Bounds on the magnetization curve of the spin-1/2 Heisenberg antiferromagnet on the frustrated bilayer triangular lattice, J = (1/2, 1, 1/2)

Spins 1/2 sit on the infinite frustrated bilayer triangular lattice. Its 2D cell has two sites (A1, A2), and A1(1,0) is A1 shifted by (1,0) cells. Each cell's 13 bonds form three symmetry classes:
class 1, J₁ = 1/2: A1–A1(1,0), A1–A1(0,1), A1–A1(1,−1), A2–A2(1,0), A2–A2(0,1), A2–A2(1,−1) (in a layer, making separate nets)
class 2, J₂ = 1: A1–A2 (rungs, making dimers)
class 3, J₃ = 1/2: A1–A2(1,0), A1–A2(−1,0), A1–A2(0,1), A1–A2(0,−1), A1–A2(1,−1), A1–A2(−1,1) (diagonals between the layers, making a connected net)
H = Σ J Sᵢ·Sⱼ − h Σ Sᶻᵢ counts each bond once, with ħ = 1. Bound the ground-state energy per site e at every h ≥ 0, and the field h* at which all spins become polarized.

Decimal bounds and ranges are rounded outwards (lower ends down, upper ends up). Gaps come from the rounded bounds.

Let c₁, c₂, c₃ be the mean of ⟨S·S⟩ over each class, and m that of ⟨Sᶻ⟩. Then e = (3/2)c₁ + (1/2)c₂ + (3/2)c₃ − hm. A piece with total spin T has Tᶻ ≤ T, so any rising line under its levels, plotted against T, is an operator inequality in Tᶻ. Averaged over the piece's symmetry copies, it holds for these means in any state. S₁, S₂, … are a piece's spins as listed, and a sum of spins shares its letter with its quantum number.

The bond A1–A1(1,0) has levels −3/4, 1/4 at T = 0, 1, so c₁ ≥ max[−3/4, 2m − 3/4].
The bond A1–A2 likewise gives c₂ ≥ max[−3/4, 2m − 3/4].
The bond A1–A2(1,0) likewise gives c₃ ≥ max[−3/4, 2m − 3/4].
(a) On the complete multipartite graph of 1 + 1 + 1 + 1 + 3 sites {A1(1,0), A1(0,1), A2(1,0), A2(0,1), A1, A2, A1(1,1)}, K = S₅+S₆+S₇ and T = S₁+S₂+S₃+S₄+K give (the sum of all pairs' products among S₁, S₂, S₃, S₄, K) = (1/2)T(T+1) − (1/2)K(K+1) − 3/2. Its lowest level for each T is −3, −3/2, 1, 9/2 at T = 1/2, 3/2, 5/2, 7/2, and Tᶻ averages to 7m. So
  8c₁ + 2c₂ + 8c₃ ≥ max[−3, (21/2)m − 15/4, (35/2)m − 21/4, (49/2)m − 31/4].

Minimizing e under these, with c₁ ≤ 1/4, c₂ ≤ 1/4, c₃ ≤ 1/4 and |m| ≤ 1/2, gives a broken line:
h | optimal c₁, c₂, c₃ | optimal m | e ≥
0 to 1/4 | 1/4, −3/4, −7/16 | 0 | −21/32
1/4 to 71/32 | 1/4, −17/28, −53/112 | 1/14 | −143/224 − (1/14)h
71/32 to 113/32 | 3/14, −9/28, −9/28 | 3/14 | −9/28 − (3/14)h
113/32 to 155/32 | 19/112, −1/28, −1/28 | 5/14 | 41/224 − (5/14)h
above 155/32 | 1/4, 1/4, 1/4 | 1/2 | 7/8 − (1/2)h
As e is concave in h, and its slope is at least −1/2, only the corners need proof, each by a positive combination of the inequalities:
  h = 0: e = (1/8)c₂ + (3/8)(4c₁ + c₂ + 4c₃) ≥ −3/32 − 9/16 = −21/32
  h = 1/4: e = (1/8)(c₂ − 2m) + (3/8)(4c₁ + c₂ + 4c₃) ≥ −3/32 − 9/16 = −21/32
  h = 71/32: e = (1/8)(c₂ − 2m) + (3/32)(16c₁ + 4c₂ + 16c₃ − 21m) ≥ −3/32 − 45/64 = −51/64
  h = 113/32: e = (1/8)(c₂ − 2m) + (3/32)(16c₁ + 4c₂ + 16c₃ − 35m) ≥ −3/32 − 63/64 = −69/64
  h = 155/32: e = (1/8)(c₂ − 2m) + (3/32)(16c₁ + 4c₂ + 16c₃ − 49m) ≥ −3/32 − 93/64 = −99/64

Trial states give upper bounds. In the cone state the spins have azimuth 0° at A1, 0° at A2, advancing by 120° and 240° per cell along the axes, and one polar angle θ. So e ≤ −(1/4) sin²θ + (7/8) cos²θ − (1/2)h cos θ, which is least at cos θ = (2/9)h, up to 1.
State 1 has each class-2 bond at its lowest level with T = Tᶻ = 0: c₁ = 0, c₂ = −3/4, c₃ = 0 and m = 0, so e ≤ −3/8.
State 2 has all spins up: c₁ = 1/4, c₂ = 1/4, c₃ = 1/4 and m = 1/2, so e ≤ 7/8 − (1/2)h.

The pieces are added one at a time below. Gaps are relative to 0.375, the size of the trial energy at h = 0. The last column is what the inequalities allow once e is at most the trial energy, before that is rounded.
h | e ≥ from bonds | with (a) | e ≤ | gap | m over its saturated value
0 | −2.625 | −0.657 | −0.375 (state 1) | 75% | ≤ 0.39
1 | −2.625 | −0.710 | −0.375 (state 1) | 89% | ≤ 0.56
2 | −2.625 | −0.782 | −0.472 (cone) | 83% | ≤ 0.76
3 | −2.625 | −0.965 | −0.750 (cone) | 57% | 0.06 to 0.87
4 | −2.625 | −1.246 | −1.138 (cone) | 29% | 0.38 to 0.97

Above h = 155/32 the lower bound equals the polarized state's energy, so h* ≤ 155/32. The cone is lower than that state up to h = 9/2. So 4.500 ≤ h* ≤ 4.844.